Whole electrons as constraints: CH₃PH⁻ as the C–P bond stretches, (6e, 6o)

The model geometry is Cs, with these bond lengths in Å: C–P 1.90; C–H1, C–H2 1.11; C–H3 1.10; P–H4 1.45. Angles: H3–C–P 108°, H1–C–P 115°, H4–P–C 94°. Dihedrals: H1–C–P–H4 62°, H3–C–P–H4 180°. From there C–P is set to r = 1.9, 3.8, 4.8 and 6.1 Å, the pieces moving rigidly. At each point H is the Coulomb Hamiltonian of 6 electrons in the 6 active orbitals of a ¹A′ CASSCF/def2-SVP solution, with 10 inner orbitals (7 a′, 3 a″) kept full. This finite model is defined by its integrals in double precision, and its lower bounds say nothing about the continuum.

The active orbitals are rotated to diagonalize their Löwdin population on one side of the bond, A (C, H1, H2 and H3), assigned to A if that exceeds ½, and made natural within each side. At 6.1 Å, A has orbitals 1, 2 and 3 of these (Cs labels):
1 (a′): σ(C–H3); H3 1s 44%, C 2p 43%
2 (a′): on C; C 2p 84%, C 2s 14%
3 (a′): σ*(C–H3); H3 1s 53%, C 2p 32%
4 (a′): σ(P–H4); H4 1s 52%, P 3p 46%
5 (a′): P 3p
6 (a′): σ*(P–H4); P 3p 46%, H4 1s 44%

E(r) is H's lowest singlet eigenvalue, in millihartree (mEh) from −380.789 hartree, and the stretching energy is E(6.1 Å) − E(1.9 Å). Do the density-matrix lower bounds share out fractions of an electron, and what does it buy to forbid that?

Energy bounds are rounded outwards (lower ones down, upper ones up). The gaps and percentages that follow come from the printed numbers, and are rounded up where marked ≤.

⟨H⟩ is linear in the one- and two-electron density matrices (the moments), so its minimum under conditions that every state obeys is a lower bound, here certified in interval arithmetic. The minimizing moments are called the optimum. With annihilators a, occupations n = a†a and their total N, ⟨B†B⟩ ≥ 0 for any linear combination B of monomials aa (D), a†a† (Q) or a†a (G). For aaa (T1) or a†aa (T2), the three-electron terms cancel in ⟨B†B + BB†⟩ ≥ 0. The moments are spin-invariant, and obey the sum rules ⟨X(N − 6)⟩ = ⟨XS_z⟩ = 0 for X = 1 or a†a.

A count K, meaning a sum of occupations with integer coefficients, has integer eigenvalues, so ⟨(K − j)(K − j − 1)⟩ ≥ 0 for every whole j. This cut is linear in the moments. It says that if ⟨K⟩ has the fractional part f, then K's variance is at least f(1 − f), where G only asks for 0.

Full CI gives a numerically exact trial state Ψ, and a stretching energy of 110.88 mEh. Each lower bound below is followed by its gap to the trial energy, as a share of that. N_A counts the active electrons on A, and is listed by its mean and variance (rounded and uncertified). A ! marks a variance that no state could have.
r | E ≤ | N_A in Ψ | E ≥ by DQG | its N_A | E ≥ by DQG+T1+T2 | its N_A
1.9 Å | −0.237 | 3.019, 0.407 | −2.50 (2.0%) | 3.020, 0.401 | −0.280 (0.039%) | 3.019, 0.407
3.8 Å | 102.363 | 3.083, 0.083 | 99.53 (2.6%) | 3.097, 0.085 ! | 102.340 (0.021%) | 3.083, 0.083
4.8 Å | 110.513 | 3.006, 0.007 | 108.963 (1.4%) | 3.013, 0.011 ! | 110.510 (0.0027%) | 3.006, 0.007
6.1 Å | 110.643 | 3.000, 0.000 | 109.704 (0.85%) | 3.002, 0.001 | 110.642 (≤ 0.00091%) | 3.000, 0.000
At 6.1 Å neither optimum clearly breaks the cut for N_A, but other counts can still be too sharp.

At 6.1 Å, Ψ has the leading weights |210210⟩ 0.977, |210012⟩ 0.011, |012210⟩ 0.0087, |210111⟩ 0.0010 (digits are occupations), and the mean occupations 1.98, 1.00, 0.02, 1.98, 1.00, 0.02. The DQG optimum has 1.98, 1.00, 0.02, 1.98, 1.00, 0.02. A search over coefficients 0 and ±1 now adds, at first one at a time, cuts that are violated by over 0.001 (n with no arrow counts both spins). Each line describes the optimum under the cuts above it, only the first few are shown, and a sum marked ≈ was taken before rounding. From DQG, each line's cut is the best of up to six tried, except an opening one for N_A.

From DQG, where E ≥ 109.704:
K = n₁↑ + n₂↓ + n₃↑ − n₄↑ − n₆↑ has the mean 0.5010 and the variance 0.2404, below 0.5010×0.4990 = 0.2500 (in Ψ, 0.5000 and 0.2513). Imposing ⟨K(K − 1)⟩ ≥ 0 gives E ≥ 109.879, with 19% of the gap closed.
K = N_A = n₁ + n₂ + n₃ has the mean 3.0028 and the variance 0.0014, below 0.0028×0.9972 = 0.0028 (in Ψ, 3.0000 and 0.0000). Imposing ⟨(K − 3)(K − 4)⟩ ≥ 0 gives E ≥ 109.950, with 26% of the gap closed so far.
K = n₂ + n₃↑ − n₅ has the mean 0.0124 and the variance 0.0081, below 0.0124×0.9876 = 0.0122 (in Ψ, 0.0100 and 0.0104). Imposing ⟨K(K − 1)⟩ ≥ 0 gives E ≥ 109.962, with 27% of the gap closed so far.
K = n₂↑ + n₄↓ + n₅↑ + n₆↑ − n₂↓ − n₄↑ − n₆↓ has the mean 0.4995 and the variance 0.2433, below 0.4995×0.5005 = 0.2500 (in Ψ, 0.5000 and 0.2540). Imposing ⟨K(K − 1)⟩ ≥ 0 gives E ≥ 109.970, with 28% of the gap closed so far.

At 3.8 Å, the orbitals are 1 [σ(C–H3), a′], 2 [on C, a′], 3 [σ*(C–H3), a′], 4 [σ(P–H4), a′], 5 [P 3p, a′] and 6 [σ*(P–H4), a′], with the first 3 on A. Ψ has the leading weights |210210⟩ 0.889, |220200⟩ 0.084, |210012⟩ 0.010, |012210⟩ 0.0081, and the mean occupations 1.98, 1.08, 0.02, 1.98, 0.92, 0.02. The DQG optimum has 1.98, 1.10, 0.02, 1.97, 0.90, 0.03.

From DQG, where E ≥ 99.53:
K = N_A = n₁ + n₂ + n₃ has the mean 3.0967 and the variance 0.0851, below 0.0967×0.9033 = 0.0873 (in Ψ, 3.0826 and 0.0834). Imposing ⟨(K − 3)(K − 4)⟩ ≥ 0 gives E ≥ 99.54, with 0.4% of the gap closed.
K = n₁↓ + n₂ + n₃ − n₄ − n₆ has the mean 0.1067 and the variance 0.0868, below 0.1067×0.8933 = 0.0953 (in Ψ, 0.0930 and 0.0941). Imposing ⟨K(K − 1)⟩ ≥ 0 gives E ≥ 99.65, with 4.2% of the gap closed so far.
K = n₁ + n₂↑ + n₃ has the mean 2.5456 and the variance 0.2456, below 0.5456×0.4544 = 0.2479 (in Ψ, 2.5412 and 0.2484). Imposing ⟨(K − 2)(K − 3)⟩ ≥ 0 gives E ≥ 100.06, with 19% of the gap closed so far.

The lower bounds after up to 18 such cuts each (at most 12 a round), with the share of each gap that the cut for N_A alone closes, and that all of them close (– if the search found none violated by over 0.001 at the start, or there was no gap):
r | DQG and cuts | N_A alone | all cuts | DQG+T1+T2 and cuts | N_A alone | all cuts
1.9 Å | −2.50 (2.0%) | – | – | −0.280 (0.039%) | – | –
3.8 Å | 100.06 (2.1%) | 0.4% (E ≥ 99.54) | 19% | 102.340 (0.021%) | – | –
4.8 Å | 109.256 (1.1%) | 5.4% (E ≥ 109.046) | 19% | 110.510 (0.0027%) | – | –
6.1 Å | 110.007 (0.57%) | – | 32% | 110.642 (≤ 0.00091%) | – | –

At 6.1 Å, DQG with cuts (17 s, the whole search included) is still looser than DQG+T1+T2 without (3.8 s). In this orbital space the stretching energy is at least 109.704 − (−0.237) = 109.941 mEh by DQG, and at least 110.642 − (−0.237) = 110.879 by DQG+T1+T2.